H₅⁴⁺ as an irregular planar cluster, lowest π state: a lower bound from the local energy of a combination of Slater functions

An electron moves around these fixed nuclei, with positions (x, y, z) in bohr:
  1: charge 1 at (2, 0.7, 0)
  2: charge 1 at (−3.3, 4.5, 0)
  3: charge 1 at (−0.8, −5.1, 0)
  4: charge 1 at (7.7, 0.6, 0)
  5: charge 1 at (−5.6, −0.8, 0)
E is the lowest level that is odd in z. In atomic units, without the constant repulsion between the nuclei, H = −∇²/2 + V, where V is the sum over the nuclei of −(charge)/(distance from the nucleus). The lowest such state is χ = z times a positive function, as it has no nodes beyond those that its symmetry forces. Since ∇²χ = 0, ∇²(χf) = χΔf, where Δf = ∇²f + 2∇χ·∇f/χ.
A variational calculation with many Gaussians gives E ≈ −0.7044 (computed). The task is to prove a lower bound without a basis set.

Terms that are alike share a coefficient, and are written as sums:
  Σ is over all the nuclei
  Σ_A is over nucleus 1
  Σ_B is over nucleus 2
  Σ_D is over nucleus 4
  Σ_F is over nucleus 5
  Σ_K is over the pair (1, 4), 5.7 apart
  Σ_L is over the pair (2, 5), 5.8 apart
  Σ_M is over the pair (1, 3), 6.4 apart
  Σ_N is over the pair (3, 5), 6.4 apart
  Σ_P is over the pair (1, 5), 7.7 apart
  Σ_U is over the triple (1, 3, 5)
Inside a sum, a, b and d are the electron's distances from the first, second and third nucleus. So |∇a| = 1 and Δa = 4/a, and c = ∇a·∇b is the cosine of the angle between the directions to the two nuclei. Also r² = x² + y² + z².

For a positive function P, which may have cusps but no kink across a surface, the local energy of φ = χP is
  W = Hφ/φ = V − ΔP/(2P).
For any state ψ of this symmetry, integration by parts gives ⟨ψ|H − W|ψ⟩ = ∫|∇ψ − ψ∇φ/φ|²/2 ≥ 0, so E ≥ inf W (Barta's inequality). If P is a linear combination of fixed functions, W ≥ a given bound is one linear constraint on the coefficients for each point, so the best bound comes from linear programs, and needs no integrals. Only a few constraints are active. Adding a multiple of f to P changes W at the rate ((V − W)f − Δf/2)/P. The sum of these rates, weighted by the active constraints' Lagrange multipliers, is the rate at which the best bound starts to change, so it gives the coefficient's sign. The exception is an f that outgrows P far away, as a negative coefficient would then make P negative. Limits are for ε → 0⁺. Where W diverges, the constraint is that its leading coefficient is not negative, and the rates are those of that coefficient. The rates use the printed coefficients. Multipliers and optimized values are only computed. The multipliers add up to 1, apart from those where W diverges, and negligible ones are left out. “Proved” means that P > 0 and W ≥ the bound were verified for all configurations by interval arithmetic on boxes, with 1/r as a coordinate far away, and with each pole bounded through its coefficient. Proved bounds are rounded down, and the gaps and their percentages come from the bounds and E as printed.

Far away, W tends to −k²/2 if P falls off as exp(−kr), so the bound can only approach E if k ≤ √(−2E) ≈ 1.19. Start with equal orbitals on all the nuclei, P = Σ(exp(−1.1a)). At a nucleus, W has a pole with coefficient 2.2/P minus the charge. For one nucleus of each kind:
  nucleus 1: P ≈ 1.004, coefficient 1.191
  nucleus 2: P ≈ 1.003, coefficient 1.193
  nucleus 3: P ≈ 1.002, coefficient 1.196
  nucleus 4: P ≈ 1.002, coefficient 1.196
  nucleus 5: P ≈ 1.003, coefficient 1.193
No pole is negative, and E ≥ −1.1 is proved, which leaves a gap of 0.40 to the computed E. W is lowest at (−1.6, −0.7, 0), 3.9 from nucleus 1, which is constraint (1).

Each new term comes from a scan of simple ones, with exponents and constants sized from the variational calculation. Every candidate in turn is added, with all the coefficients roughly optimized, and is set aside if that fails or makes them very large. One of the rest is picked by how close its bound comes to the computed E, with a penalty for a long formula. The other candidates shown are sampled afterwards, favouring those that gain, but leaving out any that beat it or nearly tie. Pairs of the candidates shown are tried too, though some may be skipped. A pair is kept only if it looks clearly better than those tried that include the term picked and have no tiny coefficient. The search also tries dropping a term that it added earlier. These tries are reported only when they are adopted.

Round 1. About 200 candidates are tried for a term βf, including these:
  f = y exp(−2√(10 + r²)), Δf = (4r²y/(10 + r²) + 2r²y/((10 + r²)√(10 + r²)) − 14y/√(10 + r²)) exp(−2√(10 + r²)).
  f = Σ_P(ab exp(−0.55a − 0.55b)), Δf = Σ_P((4a/b + 4b/a − 1.1a(3 + c) − 1.1b(3 + c) + 2c + 0.605ab(1 + c)) exp(−0.55a − 0.55b)). It outgrows P far away, so β ≥ 0.
  f = Σ_B(a² exp(−2a)), Δf = Σ_B((10 − 16a + 4a²) exp(−2a)).
  f = Σ_N(a² exp(−1.1b)), Δf = Σ_N((10 − 4.4a²/b + 1.21a² − 4.4ac) exp(−1.1b)). It outgrows P far away, so β ≥ 0.
  f = Σ_U((a + b + d) exp(−0.37a − 0.37b − 0.37d)).
  f = Σ_P(exp(−0.88a − 0.22b)), Δf = Σ_P((−3.52/a − 0.88/b + 0.0484(17 + 8c)) exp(−0.88a − 0.22b)).
With all the coefficients optimized again:
  f | rate at (1) | best β | bound
  y exp(−2√(10 + r²)) | −0.021 | no gain (meaning under about 1% of what is left to gain)
  Σ_P(ab exp(−0.55a − 0.55b)) | 2.4 | 0.91 | −0.89
  Σ_B(a² exp(−2a)) | −0.0093 | −0.90 | −1.08
  Σ_N(a² exp(−1.1b)) | −2.1 | no gain
  Σ_U((a + b + d) exp(−0.37a − 0.37b − 0.37d)) | 1.7 | 3.2 | −0.92
  Σ_P(exp(−0.88a − 0.22b)) | 0.15 | 17 | −0.94
Keep Σ_P(ab exp(−0.55a − 0.55b)), so that P = Σ(exp(−1.1a)) + β Σ_P(ab exp(−0.55a − 0.55b)).
With β = 1, E ≥ −0.891 is proved, which leaves a gap of 0.19.
At the optimum, the active constraint is:
  (1) (4.8, −1, 0), 3.3 from nuclei 1 and 4: multiplier 1

Round 2. About 200 candidates are tried for a term γf, including these:
  f = Σ_K((a − b)² exp(−0.55a − 0.55b)), Δf = Σ_K((8(a − b)/a − 2.2(a − b)²/a − 8(a − b)/b − 2.2(a − b)²/b + 4(1 − c) + 0.605(1 + c)(a − b)²) exp(−0.55a − 0.55b)).
  f = Σ_F(a exp(−1.1a)), Δf = Σ_F((4/a − 6.6 + 1.21a) exp(−1.1a)).
  f = Σ_P(exp(−0.22a − 0.88b)), Δf = Σ_P((−0.88/a − 3.52/b + 0.0484(17 + 8c)) exp(−0.22a − 0.88b)).
  f = Σ_A(a² exp(−1.1a)), Δf = Σ_A((10 − 8.8a + 1.21a²) exp(−1.1a)).
  f = Σ_K(exp(−1.1a)/(3 + b)), Δf = Σ_K((−4.4/(a(3 + b)) + 1.21/(3 + b) − 4/(b(3 + b)²) + 2.2c/(3 + b)² + 2/(3 + b)³) exp(−1.1a)).
With all the coefficients optimized again:
  f | rate at (1) | best γ | bound
  Σ_K((a − b)² exp(−0.55a − 0.55b)) | −1.1 | −0.12 | −0.855
  Σ_F(a exp(−1.1a)) | −0.00056 | no gain
  Σ_P(exp(−0.22a − 0.88b)) | −0.00024 | no gain
  Σ_A(a² exp(−1.1a)) | 0.86 | 0.10 | −0.851
  Σ_K(exp(−1.1a)/(3 + b)) | 0.0098 | 9.0 | −0.869
Keep Σ_A(a² exp(−1.1a)), so that P = Σ(exp(−1.1a)) + β Σ_P(ab exp(−0.55a − 0.55b)) + γ Σ_A(a² exp(−1.1a)).
With γ = 0.1 and β = 1, E ≥ −0.853 is proved, which leaves a gap of 0.15.

Round 3. So far k = 1.1. Try other values in P = Σ(exp(−ka)) + β Σ_P(ab exp(−0.5ka − 0.5kb)) + γ Σ_A(a² exp(−ka)), optimizing the coefficients for each:
  k = 0.85: −0.883
  k = 0.94: −0.866
  k = 1: −0.858
  k = 1.1: −0.851
So k stays at 1.1.

Round 4. About 200 candidates are tried for a term δf, including these:
  f = Σ_K(exp(−1.1a)/(3 + b)).
  f = y² exp(−1.1√(10 + r²))/(10 + r²), Δf = (2/(10 + r²) − 9.9y²/((10 + r²)√(10 + r²)) − 18y²/(10 + r²)² + 1.21r²y²/(10 + r²)² + 5.5r²y²/((10 + r²)²√(10 + r²)) + 8r²y²/(10 + r²)³) exp(−1.1√(10 + r²)).
  f = z² exp(−1.1√(10 + r²))/(10 + r²), Δf = (6/(10 + r²) − 9.9z²/((10 + r²)√(10 + r²)) − 18z²/(10 + r²)² + 1.21r²z²/(10 + r²)² + 5.5r²z²/((10 + r²)²√(10 + r²)) + 8r²z²/(10 + r²)³) exp(−1.1√(10 + r²)).
  f = Σ_F(exp(−1.1a)/(10 + a)), Δf = Σ_F((−4.4/(a(10 + a)) + 1.21/(10 + a) − 4/(a(10 + a)²) + 2.2/(10 + a)² + 2/(10 + a)³) exp(−1.1a)).
  f = Σ_D(exp(−2a)), Δf = Σ_D((4 − 8/a) exp(−2a)).
  f = x exp(−1.1√(10 + r²))/(10 + r²), Δf = (−7.7x/((10 + r²)√(10 + r²)) − 14x/(10 + r²)² + 1.21r²x/(10 + r²)² + 5.5r²x/((10 + r²)²√(10 + r²)) + 8r²x/(10 + r²)³) exp(−1.1√(10 + r²)).
  f = Σ_M(exp(−1.1a − 0.55b)), Δf = Σ_M((−4.4/a − 2.2/b + 0.3025(5 + 4c)) exp(−1.1a − 0.55b)).
With all the coefficients optimized again:
  f | best δ | bound
  Σ_K(exp(−1.1a)/(3 + b)) | no gain
  y² exp(−1.1√(10 + r²))/(10 + r²) | 0.18 | −0.849
  z² exp(−1.1√(10 + r²))/(10 + r²) | −10 | −0.836
  Σ_F(exp(−1.1a)/(10 + a)) | no gain
  Σ_D(exp(−2a)) | no gain
  x exp(−1.1√(10 + r²))/(10 + r²) | 9.6 | −0.846
  Σ_M(exp(−1.1a − 0.55b)) | 7.4 | −0.846
Keep z² exp(−1.1√(10 + r²))/(10 + r²), so that P = Σ(exp(−1.1a)) + β Σ_P(ab exp(−0.55a − 0.55b)) + γ Σ_A(a² exp(−1.1a)) + δz² exp(−1.1√(10 + r²))/(10 + r²).
With δ = −10, γ = 0.1 and β = 1.5, E ≥ −0.838 is proved, which leaves a gap of 0.13.
At the optimum, the active constraints are:
  (1) (−4.35, 2.14, 0), 2.6 from nucleus 2: multiplier 0.79
  (2) (−4.1, −0.3, 0), 1.6 from nucleus 5: multiplier 0.09
  (3) (4.9, 0.3, 0), 2.8 from nucleus 4: multiplier 0.07
  (4) (0.3, −0.1, 2.2), 2.9 from nucleus 1: multiplier 0.05

Round 5. About 200 candidates are tried for a term ηf, including these:
  f = Σ_L(ab exp(−0.55a − 0.55b)), Δf = Σ_L((4a/b + 4b/a − 1.1a(3 + c) − 1.1b(3 + c) + 2c + 0.605ab(1 + c)) exp(−0.55a − 0.55b)).
  f = Σ_M(a exp(−1.1b)), Δf = Σ_M((4/a − 4.4a/b + 1.21a − 2.2c) exp(−1.1b)).
  f = Σ_L(exp(−a − b)), Δf = Σ_L((−4/a − 4/b + 2 + 2c) exp(−a − b)).
  f = Σ_M(exp(−0.88a − 0.22b)), Δf = Σ_M((−3.52/a − 0.88/b + 0.0484(17 + 8c)) exp(−0.88a − 0.22b)).
With all the coefficients optimized again:
  f | best η | bound
  Σ_L(ab exp(−0.55a − 0.55b)) | 0.11 | −0.819
  Σ_M(a exp(−1.1b)) | no gain
  Σ_L(exp(−a − b)) | 4.2 | −0.814
  Σ_M(exp(−0.88a − 0.22b)) | no gain
Keep Σ_L(exp(−a − b)), so that P = Σ(exp(−1.1a)) + β Σ_P(ab exp(−0.55a − 0.55b)) + γ Σ_A(a² exp(−1.1a)) + δz² exp(−1.1√(10 + r²))/(10 + r²) + η Σ_L(exp(−a − b)).
With η = 4, δ = −9, γ = 0.2 and β = 1.2, E ≥ −0.818 is proved, which leaves a gap of 0.11.

So far, P = Σ(exp(−1.1a)) + 1.2 Σ_P(ab exp(−0.55a − 0.55b)) + 0.2 Σ_A(a² exp(−1.1a)) − 9z² exp(−1.1√(10 + r²))/(10 + r²) + 4 Σ_L(exp(−a − b))
gives E ≥ −0.818. The gap is 16% of the binding energy, −E.

The search went further. Those steps are left out, as each gained little or was not proved, but they did lead to a better bound. The best one proved is E ≥ −0.81, which leaves a gap of 0.11, and comes from
  P = Σ(exp(−1.1a)) + 0.99 Σ_P(ab exp(−0.55a − 0.55b)) + 0.24 Σ_A(a² exp(−1.1a)) − 8z² exp(−1.1√(10 + r²))/(10 + r²) + 7 Σ_L(exp(−a − b)) − 0.07 Σ_N(a exp(−1.1b)).